Contact forces on a line: energy bounds for AABB and AAABB with masses 1 : 1

Particles on a continuous line, at zero total momentum, have H = Σpᵢ²/2mᵢ − Σgᵢⱼ δ(xᵢ − xⱼ), with ħ = 1, masses m_A = 1 and m_B = 1, and couplings g_AA = 1, g_AB = 3 and g_BB = 1. Like particles are bosons. Bound the bottom E of the spectrum of AABB and AAABB, and test its stability.

Bounds given as decimals are rounded outwards (lower ones down, upper ones up), and decimal values of ε down. Percentages come from the printed numbers.

Pairs. If the kinetic energy is shared out as Σaᵢⱼpᵢⱼ², with pᵢⱼ conjugate to xᵢ − xⱼ, each attractive pair contributes at least −g²/4a. With μ the reduced mass, the naive a = 1/[2μ(N − 1)], for N particles, drops the pairs' overall motion, and Hall and Post's a = (mᵢ + mⱼ)/(2μΣm) does not. Their optimized version also mixes spectators' momenta into each pᵢⱼ (particles are numbered alphabetically). Percentages are gaps to the best upper bound, relative to its size.
For AABB, the attractive pairs AA, AB and BB get a = (1/3, 1/3, 1/3) and E ≥ −3/4 + 4 × (−27/4) − 3/4 = −57/2 (102%), or a = (1/2, 1/2, 1/2) and E ≥ −1/2 + 4 × (−9/2) − 1/2 = −19 (35%). With p₁₂ = (p₁ − p₂)/2, p₁₃ = (p₁ − p₃)/2 − (1/18)p₂ + (1/18)p₄ and p₃₄ = (p₃ − p₄)/2, the shares can be a = (0.2187, 0.6328, 0.2187), rounded down, and E ≥ −16.51 (17%).
For AAABB, the attractive pairs AA, AB and BB get a = (1/4, 1/4, 1/4) and E ≥ 3 × (−1) + 6 × (−9) − 1 = −58 (131%), or a = (2/5, 2/5, 2/5) and E ≥ 3 × (−5/8) + 6 × (−45/8) − 5/8 = −145/4 (44%). With p₁₂ = (p₁ − p₂)/2, p₁₄ = (p₁ − p₄)/2 − (1/12)(p₂ + p₃) and p₄₅ = (p₄ − p₅)/2, the shares can be a = (0.1834, 0.5325, 0.2011), rounded down, and E ≥ −30.69 (22%).

Orderings. Cut space into the orderings of the particles, and split each contact's g into shares y and y′ for the two orderings that meet there. In one ordering, give the particles numbers u that step up by y from left to right. Completing the squares |∂ᵢΨ + 2mᵢuᵢΨ|², with Σmu shifted to 0, absorbs those shares and leaves the energy ε = −2[Σmu² − (Σmu)²/Σm], so E ≥ min ε. One choice is y = g/2. Another is Barta's, 2mᵢuᵢ = −∂ᵢ ln ψ for ψ = exp(−Σκᵢⱼ|xᵢ − xⱼ|) with κ = μg, and then ε is ψ's local energy. Mirror images are counted together.
For AABB, κ = 1/2 (AA), 3/2 (AB) and 1/2 (BB).
ordering | ε for y = g/2 | 2mu from ψ | its ε
AABB | −17/2 | −7/2, −5/2, 5/2, 7/2 | −37/2
ABAB | −45/2 | −7/2, −1/2, 1/2, 7/2 | −25/2
ABBA | −25/2 | −7/2, −1/2, 1/2, 7/2 | −25/2
BAAB | −25/2 | −7/2, −1/2, 1/2, 7/2 | −25/2
Halving is limited by ABAB, where u = (0, 3/2, 3, 9/2) and E ≥ −2[63/2 − 9²/4] = −45/2 (60%). Barta's choice is limited by AABB, and gives E ≥ −37/2 (31%).
For AAABB, κ = 1/2 (AA), 3/2 (AB) and 1/2 (BB).
ordering | ε for y = g/2 | 2mu from ψ | its ε
AAABB | −67/5 | −4, −3, −2, 4, 5 | −35
AABAB | −173/5 | −4, −3, 1, 1, 5 | −26
AABBA | −103/5 | −4, −3, 1, 2, 4 | −23
ABAAB | −147/5 | −4, −2, 0, 1, 5 | −23
ABABA | −45 | −4, −2, 0, 2, 4 | −20
BAAAB | −17 | −5, −1, 0, 1, 5 | −26
Halving is limited by ABABA, where u = (0, 3/2, 3, 9/2, 6) and E ≥ −2[135/2 − 15²/5] = −45 (79%). Barta's choice is limited by AAABB, and gives E ≥ −35 (39%).

Best shares. Maximizing min ε, with y + y′ ≥ g at each contact, is a convex problem, whose solution is rounded here. The last column compares its multipliers with the orderings' probabilities in the best one-term trial state, each rounded so that they add up to 1. For AABB:
ordering | y | ε | probability
AABB | 0.5, 2.113, 0.5 | −14.16 | 0.305 / 0.269
ABAB | 1.385, 0.887, 1.385 | −14.17 | 0.351 / 0.365
ABBA | 1.615, 0.5, 1.615 | −14.17 | 0.172 / 0.183
BAAB | 1.615, 0.5, 1.615 | −14.17 | 0.172 / 0.183
So E ≥ −14.17, and with six decimals in y, E ≥ −14.160 (0.45%, 0.06 s).
For AAABB:
ordering | y | ε | probability
AAABB | 0.5, 0.5, 2.412, 0.5 | −25.25 | 0.171 / 0.144
AABAB | 0.5, 1.692, 0.588, 1.615 | −25.26 | 0.201 / 0.193
AABBA | 0.5, 1.926, 0.5, 1.385 | −25.25 | 0.213 / 0.225
ABAAB | 1.038, 1.308, 0.5, 1.803 | −25.25 | 0.209 / 0.218
ABABA | 1.197, 1.074, 1.074, 1.197 | −25.25 | 0.114 / 0.127
BAAAB | 1.962, 0.5, 0.5, 1.962 | −25.25 | 0.092 / 0.093
So E ≥ −25.26, and with six decimals in y, E ≥ −25.25 (0.60%, 0.03 s).

Upper bounds. The state exp(−Σ c × gap between neighbours) is continuous if each rate c depends only on the two groups that the gap separates, and an ordering then has weight Π1/c, as does its mirror image.
For AABB, ψ has c = 7/2 (A|ABB), 7/2 (B|AAB), 6 (AA|BB) and 4 (AB|AB), and the weighted mean of its ε gives E ≤ −14. Rates (3.5, 3.5, 5.7, 4.2) give −14.061, and a sum of six such terms gives −14.097 (1.9 s).
For AAABB, ψ has c = 4 (A|AABB), 5 (B|AAAB), 7 (AA|ABB), 6 (AB|AAB) and 9 (BB|AAA), and the weighted mean of its ε gives E ≤ −24.93. Rates (4.2, 4.9, 7, 6.2, 8.3) give −25.06, and a sum of six such terms gives −25.10 (1.1 s).

Result. The same method bounds the fragments, whose energies are the break-up thresholds. For AABB, −14.160 ≤ E ≤ −14.097. The thresholds obey E(AAB) ≥ −5.820, E(ABB) ≥ −5.820, E(AB) + E(AB) ≥ −4.500 and E(BB) + E(AA) ≥ −0.500, so AABB is stable by at least 8.2. For AAABB, −25.25 ≤ E ≤ −25.10. The thresholds obey E(AABB) ≥ −14.16, E(AAAB) ≥ −10.92, E(AAB) + E(AB) ≥ −8.07 and E(ABB) + E(AA) ≥ −6.07, and the rest are no lower than the last, so AAABB is stable by at least 10.